BH⁵⁺ at a bond length of 0.6, 5gδ state: a lower bound for an excited state, by cutting at its nodes

An electron moves around two fixed nuclei on the z axis: A, of charge 5, at z = −0.3, and B, of charge 1, at z = 0.3. The boron nucleus is A, not B. The electron's distances are a from A and b from B. In atomic units, without the constant Coulomb energy between A and B,
  H = −∇²/2 + V, with V = −5/a − 1/b.
Use the prolate spheroidal coordinates λ = 5(a + b)/3 and μ = 5(a − b)/3, and let p = λ² − μ², so that λ ≥ 1, −1 ≤ μ ≤ 1 and V = 40μ/(3p) − 20λ/p. The eigenfunctions with angular momentum 2 about the axis can be taken to be (x + iy)² times a function of λ times a function of μ. E is the energy of the one with no nodes in λ and two nodes in μ, named here by its united-atom limit. Numerically, E ≈ −0.720586 (computed). The task is to prove E ≥ −0.721 without a basis set.

With the factor (x + iy)² taken out, 0.18p(H + 0.721) acts as the sum of
  L = −(λ² − 1)∂²/∂λ² − 6λ∂/∂λ + 0.12978λ² − 3.6λ and
  M = −(1 − μ²)∂²/∂μ² + 6μ∂/∂μ + 2.4μ − 0.12978μ².
Let F be L's eigenvalue with no nodes, and G be M's with two nodes. If −0.721 is replaced by a higher energy, F + G falls, because p > 0, and it vanishes at E. So the claim is that F + G ≥ 0. Numerically F ≈ −13.9498 and G ≈ 13.9627, so the two lower bounds can afford to lose 0.0129 between them.

To bound an eigenvalue with n nodes, cut the range at any n points. Vanishing there is n conditions, so by the min–max principle the eigenvalue is at least the lowest of the pieces' own lowest eigenvalues, for functions that vanish at the cuts. Nothing is lost if the cuts are at the true nodes. By Barta's inequality, a piece's lowest eigenvalue is at least the infimum of w = Lφ/φ, or Mφ/φ, for any smooth φ that is positive inside it. Take φ to be exp(−S) times a factor that vanishes at the cuts, with separate coefficients in S on each piece. Each round works on one variable, and first tries moving its cuts, if any are free to move. If there are none, or that wins back too little of the loss, it adds a term instead. The terms to try are drawn at random from a short list. They are judged by the total over the pieces, since moving the cuts can share out a gain. Optimized values are only computed. The losses come from the printed numbers, as does the final percentage, which is rounded up.

λ needs no cut.
On λ ≥ 1, with φ = exp(−αλ),
  w = −α²(λ² − 1) + (6α − 3.6)λ + 0.12978λ².
The best choice is α ≈ 0.217, for which inf w ≈ −15.92.

First cut μ at the nodes of the united atom's spherical harmonic, μ = −0.38 and 0.38. With only μ in S, some piece has no bound (computed), so include μ² too.
On −1 ≤ μ ≤ −0.38, with φ = (−0.38 − μ) exp(−αμ − βμ²),
  w = 2β(1 − μ²) + (2.4 − 6α)μ − (12β + 0.12978)μ² − 2α(1 − μ²)/(−0.38 − μ) − 6μ/(−0.38 − μ) − 4βμ(1 − μ²)/(−0.38 − μ) − (1 − μ²)(α + 2βμ)².
The best choice is α ≈ 1.39 and β ≈ 0.278, for which inf w ≈ 12.15.
On −0.38 ≤ μ ≤ 0.38, with φ = (0.38 + μ)(0.38 − μ) exp(−αμ − βμ²),
  w = 2β(1 − μ²) + (2.4 − 6α)μ − (12β + 0.12978)μ² − (14μ² − 2)/((0.38 + μ)(0.38 − μ)) − 4αμ(1 − μ²)/((0.38 + μ)(0.38 − μ)) − 8βμ²(1 − μ²)/((0.38 + μ)(0.38 − μ)) − (1 − μ²)(α + 2βμ)².
The best choice is α ≈ 0.048 and β ≈ −0.086, for which inf w ≈ 13.65.
On 0.38 ≤ μ ≤ 1, with φ = (μ − 0.38) exp(−αμ − βμ²),
  w = 2β(1 − μ²) + (2.4 − 6α)μ − (12β + 0.12978)μ² + 2α(1 − μ²)/(μ − 0.38) + 6μ/(μ − 0.38) + 4βμ(1 − μ²)/(μ − 0.38) − (1 − μ²)(α + 2βμ)².
The best choice is α ≈ −1.414 and β ≈ 0.4012, for which inf w ≈ 15.62.

Round 1. The bounds lose 2.0 on F and 1.8 on G, so work on F. The best S is about 0.22λ, for which w is −4.2, −9.3, −15.6, 4.9 and 187.5 at λ = 2, 5, 12, 30 and 64. Try another term in S:
  term | inf w
  λ³ | not tried, as it would send w to −∞ for large λ
  1/λ | −15.60
  1/(1 + λ) | −14.96
Keep 1/(1 + λ), so that S = αλ + β/(1 + λ).

Round 2. The bounds lose 1.0 on F and 1.8 on G, so work on G. The lowest piece is −1 ≤ μ ≤ −0.38. A piece's level rises as it shrinks, so adjust the cuts numerically, towards equal bounds. Rounded, the new cuts are at μ = −0.4283 and 0.3264, and inf w on the pieces is 13.877, 13.877 and 13.878.

Round 3. The bounds lose 1.0 on F and 0.086 on G, so work on F. The best S is about 0.252λ + 8.28/(1 + λ), for which w is −14.2, −12.3, −14.7, −0.1 and 141.4 at λ = 2, 5, 12, 30 and 64. Try another term in S:
  term | inf w
  ln(λ) | −13.9500
  1/λ | −14.0929
  ln(1 + λ) | −13.9527
Keep ln(λ), so that S = αλ + β/(1 + λ) + γ ln(λ).

Round 4. The bounds lose 0.0002 on F and 0.086 on G, so work on G. An attempt to move the cuts gains little. The piece whose bound is furthest below its own computed level is 0.3264 ≤ μ ≤ 1, where the best S is about −1.0941μ + 0.322μ², for which w is 22.235, 14.071, 13.894, 13.985 and 13.942 at μ = 0.36, 0.51, 0.66, 0.81 and 0.95. Try another term in S:
  term | inf w on each piece
  μ³ | 13.972, 13.877, 13.990
  μ⁶ | 13.959, 13.879, 13.971
  ln(2 − μ) | 13.975, 13.877, 13.980
  ln(1 + μ²) | 13.978, 13.879, 13.998
Keep ln(1 + μ²), which has the highest total, so that S = αμ + βμ² + γ ln(1 + μ²).

Round 5. The bounds lose 0.0002 on F and 0.084 on G, so work on G. The lowest piece is −0.4283 ≤ μ ≤ 0.3264. A piece's level rises as it shrinks, so adjust the cuts numerically, towards equal bounds. Rounded, the new cuts are at μ = −0.42783 and 0.32512, and inf w on the pieces is 13.9595, 13.9593 and 13.9592.

The bounds are now about −13.9500 and 13.9592, whose sum is safely positive. So it is enough to prove F ≥ −13.955 and G ≥ 13.955. On each piece, try subsets of the terms, and keep the fewest that leave room for rounding. Round their coefficients one at a time, optimizing the rest again. With these rounded coefficients, each piece's inequality is one for a polynomial on an interval, and is proved by Bernstein subdivision:
  λ ≥ 1: φ = exp(−S) with S = 0.36λ − 0.11/(1 + λ) − 1.99 ln(λ) gives w ≥ −13.955
  −1 ≤ μ ≤ −0.42783: φ = (−0.42783 − μ) exp(−S) with S = 2.436μ + 0.265μ² + 0.9 ln(1 + μ²) gives w ≥ 13.955
  −0.42783 ≤ μ ≤ 0.32512: φ = (0.32512 − μ)(0.42783 + μ) exp(−S) with S = 0.24μ − 0.004μ² gives w ≥ 13.955
  0.32512 ≤ μ ≤ 1: φ = (μ − 0.32512) exp(−S) with S = −1.6297μ + 0.23μ² + 0.7 ln(1 + μ²) gives w ≥ 13.955
Hence F + G ≥ 0, and E ≥ −0.721, which is within 0.058% of the computed E.